Quantum free energy of a sextic well with a negative quartic term at T = 2

With ħ and Boltzmann's constant 1, H = p²/2 + V on the whole line, and V = (1/4)x⁶ − (3/4)x⁴ + 2x². Bound F = −T ln Z, where Z = tr e^(−H/T).

Bounds are rounded outwards (lower ones down, upper ones up), and the gaps between them come from the printed numbers, unless stated otherwise.

Take a Gaussian state centred at 0 with variances 4/9 in x and 7/3 in p. By Wick, ⟨x⁶⟩ = 320/243, ⟨x⁴⟩ = 16/27 and ⟨x²⟩ = 4/9, so ⟨H⟩ = 7/6 + 80/243 − 4/9 + 8/9 = 943/486. The variances' product is (n + ½)² = 28/27, and that Bose occupation n gives the entropy S = (n + 1)ln(n + 1) − n ln n ≈ 0.9747. Any state has ⟨H⟩ − TS ≥ F (Gibbs–Bogoliubov), so F ≤ −0.0090.

Oscillator states |n⟩ of frequency 2 have ⟨H⟩ = (5/64)n³ − (21/128)n² + (15/8)n + 235/256, whose lowest values are 0.918, 2.707, 4.637, 7.176, 10.793. By Peierls's inequality their Boltzmann factors sum to at most Z, so all those with n ≤ 39 together give F ≤ −0.0420.

From below, V = (23/16)x² + P with P = ((1/4)x²)(x² − 3/2)² ≥ 0. Dropping P lowers every level, and leaves a harmonic well with floor 0 and ω² = 23/8. The floor plus T ln(2 sinh(ω/2T)), about −0.270701, gives F ≥ −0.2708.

Golden–Thompson, tr e^(A+B) ≤ tr e^A e^B, puts F above its classical value: Z ≤ √(T/2π) ∫e^(−V/T). The first factor is 0.5642, and interval arithmetic puts the integral at most 1.93835, so F ≥ −0.1790. Keeping ω²x²/2 with the kinetic energy, for ω = 2, Mehler's kernel gives Z ≤ √(ω/(2π sinh(ω/T))) ∫exp((κx² − V)/T) with κ = ω²/2 − Tω tanh(ω/2T) ≈ 0.1515. The first factor is 0.52044, and with κ unrounded the integral is at most 2.02273, so F ≥ −0.1028.

Jensen's inequality for paths about their centroid (Feynman–Hibbs) smears V with variance 1/(12T) = 1/24 into (1/4)x⁶ − (19/32)x⁴ + (469/256)x² + 1469/18432. The same formula then bounds Z from below, with an integral of at least 1.8464, so F ≤ −0.0817. Binding paths to their centroid with frequency ω = 2 (Feynman–Kleinert) cuts the variance to v = (T/ω²)(u coth u − 1) ≈ 0.0409884, where u = ω/2T, and adds T ln(sinh u/u) − ω²v/2 ≈ 0.000673. The potential is then about 0.25x⁶ − 0.5963x⁴ + 1.834x² + 0.07913. Unrounded, it gives an integral of at least 1.8473, so F ≤ −0.0827.

Another split, picked for its gap in a larger basis, is V = (95/16)x² − 49/4 + P with P = ((1/4)x² + 1)(x² − 7/2)². Now keep P, and let Π project on the harmonic well's lowest states. The levels of ΠHΠ bound F from above. Replacing P by the smaller PΠ(ΠPΠ)⁻¹ΠP (Bazley–Fox) bounds it from below, and changes only finitely many harmonic levels, so the rest sum exactly. Gaps are relative to the estimated mean energy above V's minimum, Δ ≈ 2.01.
states | F ≥ | F ≤ | gap/Δ | time
2 | −4.330 | 0.537 | 242% | <0.01 s
4 | −0.581 | 0.096 | 34% | <0.01 s
6 | −0.108 | −0.053 | 2.7% | <0.01 s
8 | −0.0855 | −0.0815 | 0.20% | <0.01 s
12 | −0.08436 | −0.08411 | 0.012% | <0.01 s
16 | −0.084309 | −0.084294 | 0.00075% | <0.01 s
24 | −0.0843058 | −0.0843056 | 1.0×10⁻⁵% | <0.01 s
With 8 states the first levels lie in [0.9105, 0.9107], [2.684, 2.686], [4.565, 4.571], [6.78, 6.81], [9.32, 9.47]. With the first split, 12 states would leave an unrounded gap of 0.10% of Δ. That split's harmonic bound beats the first row's lower bound.

These are the bounds on F over a range of temperatures, with each simple method's parameters chosen anew.
T | harmonic: F ≥ | classical: F ≥ | Mehler: F ≥ | 24 states | Gaussian: F ≤ | Peierls: F ≤ | Hibbs: F ≤ | Kleinert: F ≤
8 | −12.070 | −10.124 | −10.088 | [−10.058, −10.055] | −9.294 | −9.704 | −10.056 | −10.056
4 | −3.404 | −2.829 | −2.780 | [−2.751, −2.750] | −2.479 | −2.617 | −2.749 | −2.750
2 | −0.271 | −0.179 | −0.103 | [−0.085, −0.084] | −0.009 | −0.042 | −0.081 | −0.082
1 | 0.645 | 0.592 | 0.718 | [0.729, 0.730] | 0.744 | 0.742 | 0.736 | 0.732
1/2 | 0.830 | 0.658 | 0.888 | [0.896, 0.897] | 0.900 | 0.900 | 0.924 | 0.898